Ground-state bootstrap of a double well coupled to three harmonic modes

On the whole of ℝ⁴, with ħ = 1, H = ½(p_x² + p_y² + p_z² + p_w²) + V and
  V = 0.25(x² − 2)² + (y − x)² + (z − x²/2)² + 2w² + 2x²w².
Bound the ground energy E₀ on both sides.

Bounds, including derived ones, are rounded outwards (lower ones down, upper ones up). Widths, growth factors and percentages come from the printed numbers, and keep two significant digits.

Expanded, V = 0.5x⁴ + 2x²w² − x²z − 2xy + y² + z² + 2w² + 1. The ground state is invariant under w → −w and (x, y) → (−x, −y). The partial derivatives of V are
  V_x = 2x³ + 4xw² − 2xz − 2y
  V_y = −2x + 2y
  V_z = −x² + 2z
  V_w = 4x²w + 4w
Stationarity, ⟨[H, O]⟩ = 0, gives
  O = xp_x: ⟨p_x²⟩ = 2⟨x⁴⟩ + 4⟨x²w²⟩ − 2⟨x²z⟩ − 2⟨xy⟩
  O = yp_y: ⟨p_y²⟩ = −2⟨xy⟩ + 2⟨y²⟩
  O = zp_z: ⟨p_z²⟩ = −⟨x²z⟩ + 2⟨z²⟩
  O = wp_w: ⟨p_w²⟩ = 4⟨x²w²⟩ + 4⟨w²⟩
  O = p_z: −⟨x²⟩ + 2⟨z⟩ = 0
  O = xp_y − yp_x: −2⟨x³y⟩ − 4⟨xyw²⟩ + 2⟨xyz⟩ − 2⟨x²⟩ + 2⟨xy⟩ + 2⟨y²⟩ = 0
So E₀ = ⟨ε⟩, with ε = 1.5x⁴ + 6x²w² − 2.5x²z − 4xy + 2y² + 2z² + 4w² + 1.

Every state has ⟨O†O⟩ ≥ 0, and the ground state also has ⟨O†[H, O]⟩ ≥ 0, as O cannot lower its energy. For O = ∂_x + W, with a polynomial W, these are ⟨P⟩ ≥ 0 and ⟨N⟩ ≥ 0, where
  P = xV_x + W² − W_x, N = ½V_xx − 2WV_x + 0.5|∇W|², and likewise in the other variables.

From below:
  O = ∂_x + 1.1x − 0.9y: P₁ = 2x⁴ + 4x²w² − 2x²z + 1.21x² − 3.98xy + 0.81y² − 1.1
  O = ∂_y − 0.9x + y: P₂ = 0.81x² − 3.8xy + 3y² − 1
  O = ∂_z + 1.4z − 0.7x²: P₃ = 0.49x⁴ − 2.96x²z + 3.96z² − 1.4
  O = ∂_w + 2w: P₄ = 4x²w² + 8w² − 2
  ε − 0.5P₁ − 0.5P₂ − 0.5P₃ − 0.5P₄ = 0.255x⁴ + 2x²w² − 0.02x²z − 1.01x² − 0.11xy + 0.095y² + 0.02z² + 3.75
This equals 2.63 + 2x²w² + Σ vᵀGv, where the positive pivots of G's Gaussian elimination show that it is a sum of squares:
  v = (z, x², 1), G = [0.02, −0.01, 0; −0.01, 0.255, −0.522; 0, −0.522, 1.12], pivots ≈ 0.020, 0.25, 0.030
  v = (y, x), G = [0.095, −0.055; −0.055, 0.034], pivots ≈ 0.095, 0.0022
Hence E₀ ≥ 2.63.

Give weight 1 to x and w and weight 2 to y, z and each momentum. Both conditions, for all O up to a total weight, and stationarity, for products of two such O, form a semidefinite program in the moments. Its least and greatest ⟨H⟩ bound E₀, and its duals are checked exactly. The width between the bounds is relative to the zero-point energy, E₀ − min V ≈ 3.79.

constraints | free moments | lower | upper | width | seconds
⟨V⟩ with position moments only | 11 | 0 | none | — | 0.09
weight 2, without ⟨O†[H, O]⟩ ≥ 0 | 10 | 2.74 | none | — | 0.1
weight 2 (12 operators) | 10 | 2.74 | 4.48 | 0.46 | 0.2
weight 3 (28 operators) | 34 | 3.775 | 3.95 | 0.046 | 0.4
weight 4 (72 operators) | 86 | 3.79376 | 3.79444 | 1.8×10⁻⁴ | 3
weight 5 (144 operators) | 222 | 3.7939044 | 3.7939191 | 3.9×10⁻⁶ | 54

Trial states give E₀ ≤ 4.08 (Hartree product) and E₀ ≤ 3.7939109 (20 oscillator states a variable). The bootstrap's upper bound passes the first at weight 3.

With constraints left out at weight 4, each bound's distance from the opposite end of the best interval, [3.7939044, 3.7939109], grows by the factor in brackets:

restriction | lower | upper
momenta appear in no product | 3.761 (×220) | 4.20 (×760)
⟨O†O⟩ only without momenta | 3.53 (×1700) | 3.817 (×43)
no O of weight 4 acts on x | 3.7843 (×64) | 3.869 (×140)
no O of weight 4 acts on y | 3.79297 (×6.2) | 3.805 (×21)
no O of weight 4 acts on z | 3.7928 (×7.4) | 3.8008 (×13)

The same constraints bound other means. The further columns are uncertified.

mean of | certified at weight 4 | a loose optimum at weight 2, without ⟨O†[H, O]⟩ ≥ 0 | Hartree product state
z | [0.3041, 0.3059] | 1.02 | 0.16
x² | [0.6083, 0.6117] | 2.03 | 0.33
y² | [0.7125, 0.7159] | 2.06 | 0.35
z² | [0.48963, 0.49045] | 1.39 | 0.38
w² | [0.20473, 0.20508] | 0.25 | 0.22
xy | [0.4172, 0.4207] | 1.80 | 0 within 10⁻⁴
z²w² | [0.09562, 0.09582] | not fixed | 0.083
y²w² | [0.13580, 0.13636] | not fixed | 0.077
x⁴ | [0.9050, 0.9101] | 4.14 | 0.30

O = x + y + 0.27xz − 0.09x³ − 0.07xw² has zero mean, ⟨O[H, O]⟩ ≤ 0.9568 and ⟨O²⟩ ≥ 2.1616, so E₁ − E₀ ≤ 0.443 (diagonalization gives 0.432). The variance of x is at least 0.608, so the dipole sum rule makes its polarizability at least 4 × 0.608² ≥ 1.478. A Gaussian with variances 0.32, 0.35, 0.35 and 0.22, centred at (0, 0, 0.16, 0), gives E₀ ≤ 4.082, above the best upper bound by 7.6% of the zero-point energy.